Replacing the long-range repulsion in an 11-dot piece of the triangular lattice by a short-range lower bound

The dots, with one orbital each, lie on a triangular grid:

 1   2   3   4
   5       6   7   8
     9  10      11

The 15 nearest-neighbour bonds are 1–2–3–4, 6–7–8, 9–10, 1–5, 2–5, 3–6, 4–6, 4–7, 5–9, 6–10, 7–11 and 8–11. The Hamiltonian is H = −t Σ hᵢⱼ + U Σ nᵢ↑nᵢ↓ + Σ Vᵢⱼnᵢnⱼ, where hᵢⱼ = Σσ (c†ᵢσ cⱼσ + h.c.) hops along a bond. Here t = 1 and U = 4, so energies are in units of t. The last sum has each pair of dots once. At r spacings apart, Vᵢⱼ is 1.6/r rounded to 0.01.

E₀ is the lowest energy of this finite extended Hubbard model with four electrons. How much of the repulsion can a short-range model keep, while staying below it as an operator?

Bounds are rounded outwards (lower ones down, upper ones up), and the uniform repulsion W is rounded down. Errors come from the printed numbers.

Up to one-body terms the repulsion is ½Σᵢⱼ Vᵢⱼnᵢnⱼ, with Vᵢᵢ = U. Some of its rows are:
dot 1: 4.00, 1.60, 0.80, 0.53, 1.60, 0.60, 0.44, 0.35, 0.80, 0.60, 0.37
dot 2: 1.60, 4.00, 1.60, 0.80, 1.60, 0.92, 0.60, 0.44, 0.92, 0.80, 0.46
dot 3: 0.80, 1.60, 4.00, 1.60, 0.92, 1.60, 0.92, 0.60, 0.80, 0.92, 0.60
dot 4: 0.53, 0.80, 1.60, 4.00, 0.60, 1.60, 1.60, 0.92, 0.60, 0.80, 0.80
dot 5: 1.60, 1.60, 0.92, 0.60, 4.00, 0.80, 0.53, 0.40, 1.60, 0.92, 0.44
dot 6: 0.60, 0.92, 1.60, 1.60, 0.80, 4.00, 1.60, 0.80, 0.92, 1.60, 0.92

Put xᵢ = nᵢ − ρᵢ, with ρ = (0.45, 0.42, 0.24, 0.34, 0.51, 0.35, 0.49, 0.38, 0.31, 0.15, 0.36) rounded from the density of H's numerical ground state, so that Σxᵢ = 0; all eigenvalues below are on such neutral vectors. If V − W is positive semidefinite on them, dropping ½x·(V − W)x can only lower the energy. This is Onsager's argument, and it leaves the repulsion W and a one-body potential. The simpler model's ground state, tried in the full H, also gives an upper bound. A uniform on-site W can be as large as V's least eigenvalue, 1.762, whose charge pattern is (0.04, −0.34, 0.46, −0.20, 0.24, −0.48, 0.41, −0.10, −0.24, 0.31, −0.11). With W = 1.76, the dropped term's mean in H's numerical ground state is spread over V's eigenvectors as follows.

eigenvalue v | ⟨x²⟩ along it | ½(v − 1.76)⟨x²⟩
1.762 | 0.3314 | 0.0003
1.963 | 0.3407 | 0.035
2.073 | 0.3714 | 0.058
2.239 | 0.3773 | 0.090
2.371 | 0.3479 | 0.106
2.693 | 0.3029 | 0.141
2.738 | 0.2994 | 0.146
4.170 | 0.1895 | 0.228
4.356 | 0.1794 | 0.233
6.267 | 0.0741 | 0.167

A small semidefinite program then chooses, for each of three ranges, a W that is positive semidefinite on neutral vectors and makes that mean nearly least, and V − W ⪰ 0 is checked exactly after rounding. The longest-ranged W is not shown. The table has each entry where some W isn't 0.

dot or pair | V | W on-site | W up to one bond
1 | 4.00 | 2.36 | 3.04
2 | 4.00 | 1.98 | 2.87
3 | 4.00 | 1.23 | 2.77
4 | 4.00 | 2.14 | 2.56
5 | 4.00 | 1.86 | 2.88
6 | 4.00 | 1.83 | 2.53
7 | 4.00 | 1.75 | 2.85
8 | 4.00 | 2.41 | 3.32
9 | 4.00 | 2.00 | 2.99
10 | 4.00 | 1.47 | 2.56
11 | 4.00 | 2.25 | 3.30
1–2 | 1.60 | 0 | 0.68
1–5 | 1.60 | 0 | 0.65
2–3 | 1.60 | 0 | 0.60
2–5 | 1.60 | 0 | 0.57
3–4 | 1.60 | 0 | 0.52
3–6 | 1.60 | 0 | 0.51
4–6 | 1.60 | 0 | 0.38
4–7 | 1.60 | 0 | 0.42
5–9 | 1.60 | 0 | 0.61
6–7 | 1.60 | 0 | 0.44
6–10 | 1.60 | 0 | 0.35
7–8 | 1.60 | 0 | 0.78
7–11 | 1.60 | 0 | 0.78
8–11 | 1.60 | 0 | 1.01
9–10 | 1.60 | 0 | 0.59

Each interacting model's energy is certified by Cholesky factorization in every spin sector, in about 0.9 s. The best determinant found, which breaks spin symmetry with |n↑ − n↓| up to 0.24, gives −4.148, which is 0.373 above the last row's upper bound. Errors are measured from that bound, as shares of this correlation energy.

W | largest eigenvalue of V − W | dropped term's mean in H's state | Σ⟨nᵢ↑nᵢ↓⟩ in the simpler model | E₀ ≥ | E₀ ≤ | lower bound's error
none (Hartree) | 6.27 | 3.682 | 0.38 | −8.563 | −3.852 | 1084%
uniform on-site | 4.51 | 1.204 | 0.24 | −5.821 | −4.391 | 349%
on-site | 4.20 | 0.913 | 0.22 | −5.534 | −4.383 | 272%
up to one bond | 1.81 | 0.256 | 0.20 | −4.788 | −4.510 | 72%
up to two bonds | 0.37 | 0.094 | 0.19 | −4.617 | −4.520 | 26%
all of V | 0.00 | 0.000 | 0.19 | −4.522 | −4.521 | –

Cutting V off in the fluctuations x, while keeping the one-body potential, isn't safe. Taking U alone or U and the bonds' Vᵢⱼ as W leaves least eigenvalues of −2.24 and −2.43 in V − W, and gives energies of about −2.650 and −4.268, both above E₀.